Bosons with three-body repulsion on the plaquette square lattice at filling 1

Each site of the infinite plaquette square lattice (disjoint 2×2 plaquettes, joined by link bonds) holds any number of bosons, n = b†b. A site has 2 plaquette bonds and 2 link bonds.
H = −Σ_plaquette K_ij − ¼ Σ_link K_ij + Σ u_i, with K_ij = b_i†b_j + h.c. and u = −(5/2)n(n − 1) + (20/3)n(n − 1)(n − 2).
Bound e, the lowest energy per site at mean density ⟨n⟩ = 1.

Bounds and percentage ranges are rounded outwards (lower ends down, upper ends up), and the tail's coefficients down. Gaps and other percentages come from the printed numbers.

Anderson's bound writes H as a sum of overlapping cluster Hamiltonians h, each at least its lowest level. A chemical potential handles the density: replacing u by v = u + 2.5n shifts e by 2.5. Each h conserves N = Σ n, so small N can be diagonalized (levels at or near the minimum are rounded down, to certified floors). For the tail of large N, h is bounded by a sum of one-site floors, since ±K_ij ≤ n_i + n_j.
A plaquette bond has h = −K₁₂ + 0.4(v₁ + v₂). On |1, 1⟩, |2, 0⟩ (symmetrized) it is [2, −2; −2, 0]. For N = 0…4 the lowest levels are 0, 0, −1.2361, −1.211, −0.814. For whole n the floor is (8/3)n³ − 9n² + (19/3)n ≥ 10n − 22 on each end, so h ≥ 10N − 44, which is at least 6 from N = 5 on.
A link bond has 1/4 times the h of a plaquette bond.
So e ≥ −2.5 − 1.2361 − 0.3091 ≥ −4.046.

For the star of bonds around a site, let h be 0.53u + 1.71n at the centre, plus the mean of 0.39u + 1.36n − K over its 2 plaquette neighbours, plus the mean of 0.08u + 0.28n − 0.25K over its 2 link neighbours. For N = 0…7 the lowest levels are 0, 0.098, −0.145, −0.171, −0.2294, −0.229, −0.228, −0.168, and none is below −0.082 from there to N = 12. For whole n the floor is (53/15)n³ − 11.925n² + 8.8516n ≥ 5n − 11.731 on the centre, 1.3n³ − 4.3875n² + 3.2675n ≥ 5n − 10.615 on each of 2 tips and (4/15)n³ − 0.9n² + (389/600)n ≥ 5n − 14.74 on each of 2 tips, so h ≥ 5N − 62.441, which is at least 2.559 from N = 13 on. The stars add up to H with u replaced by u + 3.35n, so e ≥ −3.35 − 0.2294 ≥ −3.580.

Trial states bound e from above. The best Gutzwiller product of one-site states that was found has probabilities P(0), P(1), … ≈ 0.339, 0.326, 0.332, 0.003, <0.001, … with |⟨b⟩| = 0.86. From its unrounded amplitudes, on-site energy −1.573 and hopping −1.832 give e ≤ −3.405. Products of clusters of 2 sites, holding 1/2 of the plaquette bonds, give −3.436. Those of 4 sites, holding all the plaquette bonds, give −3.482.

In the table, a cluster's bonds first have equal weights within a class, each with its share of its ends. Then each u, n and bond gets its own weight. The chemical potential is optimized for every entry. Sectors up to the listed N are certified one by one, on symmetric states, which hold the lowest level by Perron–Frobenius. Gaps from the reweighted bounds to −3.482 are relative to T = 1.90, the size of the hopping energy in the cluster product.
clusters | sites | N ≤ | states in the largest sector | e ≥ (equal) | e ≥ (reweighted) | gap | seconds
bonds | 2, 2 | 24 | 13 | −4.046 | −4.046 | 30% | 0.1
4-rings | 4, 4, 4 | 10 | 76 | −3.675 | −3.637 | 8.2% | 0.1
stars | 5 | 13 | 756 | −3.585 | −3.579 | 5.1% | 0.4
two 4-rings on one bond | 6, 6 | 15 | 7752 | −3.617 | −3.553 | 3.7% | 9

Once averaged over the lattice's symmetries, a state has the same ⟨n⟩, ⟨u⟩ and ⟨K⟩ throughout each class, and reweighting exploits that. The optimum of the equally weighted two 4-rings on one bond has these uncertified averages (leaving out a cluster whose bonds' best weights are nearly 0, where any missing share lies):
part | averages | its best share of the class's u or K
α: 2 sites of degree 3 | ⟨n⟩ = 0.97, ⟨u⟩ = −1.57 | 0.58
β: 2 sites of degree 2 | ⟨n⟩ = 1.02, ⟨u⟩ = −1.76 | 0.09
γ: 2 sites of degree 2 | ⟨n⟩ = 1.01, ⟨u⟩ = −1.65 | 0.32
1 plaquette bond α–α | ⟨K⟩ = 1.55 | 0.35
2 link bonds α–β | ⟨K⟩ = 1.08 | 0.98
2 plaquette bonds α–γ | ⟨K⟩ = 1.57 | 0.49
1 plaquette bond β–β | ⟨K⟩ = 1.76 | <0.01
1 plaquette bond γ–γ | ⟨K⟩ = 1.61 | 0.16
After reweighting, ⟨u⟩ = −1.59 on sites, ⟨K⟩ = 1.58 on plaquette bonds and ⟨K⟩ = 1.53 on link bonds. Leaving the weights of n, of u or of the bonds unoptimized gives −3.604, −3.603 or −3.615. With all weights free, also making equivalent sites agree on every P(n) up to n = 4 adds nothing visible. Thus −3.553 ≤ e ≤ −3.482, and the Gutzwiller bound is too high by 4.0% to 7.8% of T.

With the hopping scaled by s, using reweighted stars:
s | e ≥ | Gutzwiller e ≤ | its largest |⟨b⟩|
1/4 | −2.555 | −2.499 | 0
1/2 | −2.755 | −2.614 | 0.67
3/4 | −3.119 | −2.969 | 0.81
5/4 | −4.090 | −3.878 | 0.88
3/2 | −4.628 | −4.373 | 0.90
2 | −5.737 | −5.406 | 0.92
As e is concave in s, the true hopping energy at s = 1 is at least (−5.737 + 3.482)/1 = −2.255 and at most (−3.482 + 2.755)/0.5 = −1.454.